Two atoms in a one-dimensional trap with a point barrier

Atoms A and B of masses 2 and 1 move on a continuous line, each in a harmonic trap with ħ = ω = 1, at whose centre sits a fixed point barrier C. Pairs repel by gδ(x − x′), with g(AB) = 2, g(AC) = 10 and g(BC) = 5. E is the third level of even parity.

Bounds are rounded outwards (lower ones down, upper ones up). Gaps come from the printed numbers.

In mass-scaled coordinates this is a plane oscillator, where a pair of reduced mass μ makes a δ line of strength γ = g√μ: 2√(2/3) = 1.6330 for AB, 10√2 = 14.142 for AC and 5√1 = 5.0000 for BC. Each ordering fills a wedge of angle φ, with cos²φ = (2/3) × 2/2² = 1/3 (54.736°) for BAC, cos²φ = (2/3) × 1/1² = 2/3 (35.264°) for ABC and φ = 90° for ACB. Free levels are 1, 3, 3, 3, 5, 5, 5, 5, …, and hard cores on all three pairs give 3 + 180°/90.000° in ACB, so 3 ≤ E ≤ 5.

In the free states with (2, 0), (1, 1) and (0, 2) quanta along and across AB, √π V = 1.6330 × [[1, 0, 0], [0, 0, 0], [0, 0, 1/2]] + 14.142 × [[1/3, 0, 1/3], [0, 2/3, 1/3], [1/3, 1/3, 1/2]] + 5.0000 × [[1/2, −1/3, 1/3], [−1/3, 2/3, 0], [1/3, 0, 1/3]] ≈ [[8.847, −1.667, 6.381], [−1.667, 12.761, 4.714], [6.381, 4.714, 9.554]], with eigenvalues 1.063, 12.845 and 17.254, so first order estimates 3 + 12.845/√π = 10.247, beyond even the hard-core value.

Weinstein weakens each line by letting it act on only n Hermite modes. With G their free resolvent, each negative eigenvalue of 1/γ + G(ε) is a level lifted above ε. Take ε = 3.55 and the mode exp(−x²/2), which leaves 3.05 for the motion across. On one line G = Γ(−1.275)/2Γ(−0.775) = −0.34362. Between lines √π G = Σⱼ C(2j, j) 4⁻ʲ cos²ʲφ/(2j + 1 − ε):
AB and AC: −1/2.55 − (1/6)/0.55 + (1/24)/1.45 + (5/432)/3.45 + (35/10368)/5.45 + …, so the whole series gives G = −0.37366
AB and BC: −1/2.55 − (1/3)/0.55 + (1/6)/1.45 + (5/54)/3.45 + (35/648)/5.45 + …, so G = −0.47263
AC and BC: −1/2.55, so G = −0.22125.
On AB, AC and BC, 1/γ + G = [[0.61237 − 0.34362, −0.37366, −0.47263], [−0.37366, 0.07071 − 0.34362, −0.22125], [−0.47263, −0.22125, 0.20000 − 0.34362]], with eigenvalues −0.774, −0.00051 and 0.627. Of four free levels under 3.55, two can stay, so E ≥ 3.55. At 3.6, [[0.322, −0.355, −0.437], [−0.355, −0.219, −0.217], [−0.437, −0.217, −0.090]] lifts one of four, too few.

Rayleigh–Ritz with polynomials in each wedge's polar coordinates gives upper bounds. Gaps are relative to the shift from 3, about 1.71.
n | trial functions | lower | upper | gap | time
1 | hard cores | 3.55 | 5.00 | 85% | 0.11 s
2 | hard cores | 4.32 | 5.00 | 40% | 0.14 s
4 | 61 | 4.7024 | 4.7064 | 0.23% | 0.18 s
8 | 127 | 4.70544 | 4.70598 | 0.032% | 0.27 s
16 | 271 | 4.70584 | 4.70597 | 0.0076% | 0.58 s
32 | 433 | 4.705934 | 4.705970 | 0.0021% | 1.5 s
So 4.705934 ≤ E ≤ 4.705970. Eight modes give 4.620 without AB (whose trial ⟨V⟩ is 0.043), 3.919 without AC (whose trial ⟨V⟩ is 0.061) and 3.939 without BC (whose trial ⟨V⟩ is 0.257).

The same methods enclose the other low levels of this symmetry.
level | free | bounds (lower at n = 8) | all cores hard
lowest | 1 | [2.84207, 2.84304] | 1 + 180°/90.000° ≈ 3.000 in ACB
second | 3 | [3.63413, 3.63431] | 1 + 180°/54.736° ≈ 4.289 in BAC
fourth | 3 | [4.8071, 4.8101] | 1 + 360°/90.000° ≈ 5.000 in ACB
fifth | 5 | [5.203210, 5.203212] | 1 + 180°/35.264° ≈ 6.104 in ABC
sixth | 5 | [5.58129, 5.58190] | 3 + 180°/54.736° ≈ 6.289 in BAC

Scaling all couplings:
g(AB), g(AC), g(BC) | lower at n = 16 | upper
0.2, 1, 0.5 | 3.598327 | 3.598354
1, 5, 2.5 | 4.400884 | 4.400985
4, 20, 10 | 4.87829 | 4.87844
20, 100, 50 | 4.97864 | 4.97886